Weighted clusters for the mixed-field Ising antiferromagnet on the bilayer ruby lattice, J = (1, 1, 1), g = 2.5, h = 1

Spins 1/2 with Pauli matrices X, Y, Z sit on the infinite bilayer ruby lattice. Its 2D cell has twelve sites (A1 to A12), and A4(0,1) is A4 shifted by (0,1) cells. Each cell's 30 bonds form three symmetry classes:
class 1, J₁ = 1: A1–A3, A1–A9, A2–A4, A2–A5, A3–A9, A4–A5, A6–A8, A6–A12, A7–A10, A7–A11, A8–A12, A10–A11 (in a layer, making triangles)
class 2, J₂ = 1: A1–A2, A1–A4(0,1), A2–A9(−1,0), A3–A4(1,0), A3–A5, A5–A9(0,−1), A6–A10(1,0), A6–A11, A7–A8, A7–A12(−1,0), A8–A10(0,1), A11–A12(0,−1) (in a layer, making hexagons)
class 3, J₃ = 1: A1–A8, A2–A7, A3–A6, A4–A10, A5–A11, A9–A12 (rungs, making dimers)
H = Σ J ZᵢZⱼ − h Σ Xᵢ − g Σ Zᵢ counts each bond once, with g = 2.5 and h = 1. Bound the ground-state energy per site, e.

Bounds are rounded outwards (lower ones down, upper ones up). Unless stated otherwise, gaps and percentages come from the printed numbers.

Let z₁, z₂, z₃ be the means of ⟨ZZ⟩ over each class, x that of ⟨X⟩ over the sites and m that of ⟨Z⟩ over the sites. Then e = z₁ + z₂ + 0.5 z₃ − x − 2.5 m. A site's X term anticommutes with its half of its bonds plus its Z term, of norm 5. Their squares add, so e ≥ −√(1² + 5²) ≥ −5.0991.

Any state bounds e from above. These repeat a unit along the given cell vectors, perhaps with commuting or disjoint gates on top, so that interval arithmetic can evaluate them on the infinite lattice.
optimized unit | repeated by | e ≤
24 unentangled spins | (1,0) (1,−2) | −2.0893
24 spins with 60 commuting gates exp(−iθSᶻSᶻ), one a bond, in local axes | (1,0) (1,−2) | −2.1033
two 12-site clusters | (1,0) (1,−2) | −2.1029
two 12-site clusters joined by eight 3-site gates | (1,0) (1,−2) | −2.1041

For Anderson's cluster bound, spread one cell's total couplings, 12 for z₁, 12 for z₂, 6 for z₃, −12 for x and −30 for m, over the matching terms in a cluster, to make an operator W. Averaged over its symmetry copies, ⟨W⟩ = 12e in the ground state, so e ≥ λ/12 for its lowest eigenvalue λ. The weights can be tuned, and other terms added with weights that cancel over equivalent places, since neither changes that average. These are four of 34 clusters tried with tuned weights, each the best trade-off of bound and simplicity in its size range, except II, picked as a weaker contrast:
I, A1 with two of its five neighbours and four further sites: A1, A3, A9, A6, A12, A2(1,0), A4(1,0)
II, a square with four of its ten neighbours: A1, A2, A5, A3, A6, A7, A8, A11
III, A1 with four of its five neighbours and four further sites: A1, A3, A9, A2, A4(0,1), A5, A5(0,1), A6, A12
IV, a square with six of its ten neighbours: A1, A2, A5, A3, A4, A9, A6, A7, A8, A11

The table has certified lower bounds on e, with the number of free weights in brackets. The gap is from a row's best bound to the best trial state's energy, relative to that energy's magnitude, 2.1041.
cluster | sites | bonds by class | equal weights | tuned weights | added pair terms | added three-site terms | gap | seconds
I | 7 | 5+2+2 | −2.6505 | −2.1809 (9) | −2.1697 (30) | −2.1644 (104) | 2.9% | 1
II | 8 | 4+4+4 | −2.6324 | none free | none free | none free | 25% | <0.1
III | 9 | 6+4+2 | −2.3301 | −2.1695 (12) | −2.1633 (53) | not run | 2.8% | 2
IV | 10 | 8+4+4 | −2.6354 | −2.1573 (7) | −2.1510 (30) | −2.1483 (160) | 2.1% | 45
On IV, tuned weights close 90% of the gap from −2.6354, added pair terms 1.2% and added three-site terms 0.51%. The 7 sites of I beat the 8 of II by 0.468.

Number the sites of IV from 1 to 10. Each row's terms share its weight evenly.
for | terms | equal weight | mean in a ground state of that W | tuned weight
z₁ | 1–4, 2–3 | 3 | −0.947 | 4.3
z₁ | 1–6, 2–5, 3–5, 4–6 | 6 | 0.009 | 7.5
z₁ | 7–9, 8–10 | 3 | −0.914 | 0.2
z₂ | 1–2, 3–4 | 6 | −0.948 | 11.5
z₂ | 7–10, 8–9 | 6 | −0.915 | 0.5
z₃ | 1–9, 2–8, 3–10, 4–7 | 6 | −0.930 | 6
x | 1, 2, 3, 4 | −4.8 | 0.221 | −10.6
x | 5, 6 | −2.4 | 0.379 | −0.2
x | 7, 8, 9, 10 | −4.8 | 0.263 | −1.2
m | 1, 2, 3, 4 | −12 | 0.013 | −24.2
m | 5, 6 | −6 | 0.925 | −1.2
m | 7, 8, 9, 10 | −12 | 0.033 | −4.6
Equal weights let m be 0.013 on site 1 but 0.925 on the equivalent site 5. Tuning gives these two terms the weights −6.1 and −0.60, and both means become 0.173 in a mixture of the tuned W's lowest states. With these rounded weights, interval Cholesky factorization proves W ≥ −25.8983, so e ≥ −2.1582. The table's −2.1573 comes from a separate certificate, with the weights tuned to seven decimals.

That optimum still tells apart operators that the lattice makes equivalent. Added terms equalize the sets (a), (b) and (c) in turn, each the best of up to four tried, using eight of the 23 further free weights.
set | added terms | mean just before its turn | weight
(a) | X₁Z₄, X₂Z₃, Z₂X₃, Z₁X₄ | 0.126 | 0.9
(a) | X₁Z₆, X₂Z₅, X₃Z₅, X₄Z₆ | 0.112 | −0.1
(a) | Z₂X₅, Z₃X₅, Z₁X₆, Z₄X₆ | 0.081 | −1.3
(a) | X₇Z₉, X₈Z₁₀, Z₇X₉, Z₈X₁₀ | 0.148 | 0.5
(b) | Y₁Y₄, Y₂Y₃ | 0.079 | −0.4
(b) | Y₁Y₆, Y₂Y₅, Y₄Y₆, Y₃Y₅ | 0.120 | 0.6
(b) | Y₇Y₉, Y₈Y₁₀ | 0.062 | −0.2
(c) | X₁Z₇, X₂Z₁₀, X₃Z₈, X₄Z₉ | 0.036 | 0.7
(c) | Z₁X₇, Z₃X₈, Z₄X₉, Z₂X₁₀ | 0.028 | −0.2
(c) | X₅Z₈, X₅Z₁₀, X₆Z₇, X₆Z₉ | 0.012 | −0.3
(c) | Z₆X₇, Z₅X₈, Z₆X₉, Z₅X₁₀ | 0.005 | −0.2
The twelve earlier weights are now 4.5, 7.3, 0.2, 10.4, 1.6, 6, −9.8, −0.1, −2.1, −22.1, −0.9, −7. With this rounding, W ≥ −25.8343, so e ≥ −2.1529, a gain of 0.0053. With unrounded weights, the three steps bring 62%, 24% and 14% of the gain. The table's −2.1510 comes from a separate certificate, with all 30 free weights tuned to seven decimals.

The best lower bound is the table's entry for IV with added three-site terms, whose certificate isn't printed. So −2.1483 ≤ e ≤ −2.1041, which is 0.0148 to 0.0590 below the unentangled state's −2.0893. Diagonalizing 12 sites with periods (1,0) (0,1) gives an uncertified −1.9250, which the upper bound rules out for the infinite lattice.
uncertified mean | optimum of cluster IV | best trial state | difference × coefficient in e
z₁ | −0.2854 | −0.2923 | −0.0069
z₂ | −0.6231 | −0.6603 | −0.0372
z₃ | −0.5977 | −0.6634 | −0.0329
x | 0.5207 | 0.4454 | 0.0753
m | 0.1681 | 0.1497 | 0.0460
The last column adds up to 0.0443, which differs from cluster IV's gap of 0.0442 owing to rounding.

Retuning cluster IV, without added terms, at other values of g gives these bounds, beside some of its uncertified means:
g | e ≥ | m
1 | −2.0174 | 0.04
1.5 | −2.0428 | 0.07
2 | −2.0868 | 0.11
3 | −2.2607 | 0.24
3.5 | −2.3991 | 0.31
4.5 | −2.8053 | 0.52
Used as a trial state at another g, the original ground state has energy e + (−m)(g − 2.5), which can't be below that row's bound. Since e ≤ −2.1041, g = 3.5 gives m ≤ (−2.3991 + 2.1041)/(−1) ≤ 0.295 and g = 1.5 gives m ≥ (−2.0428 + 2.1041)/1 ≥ 0.061.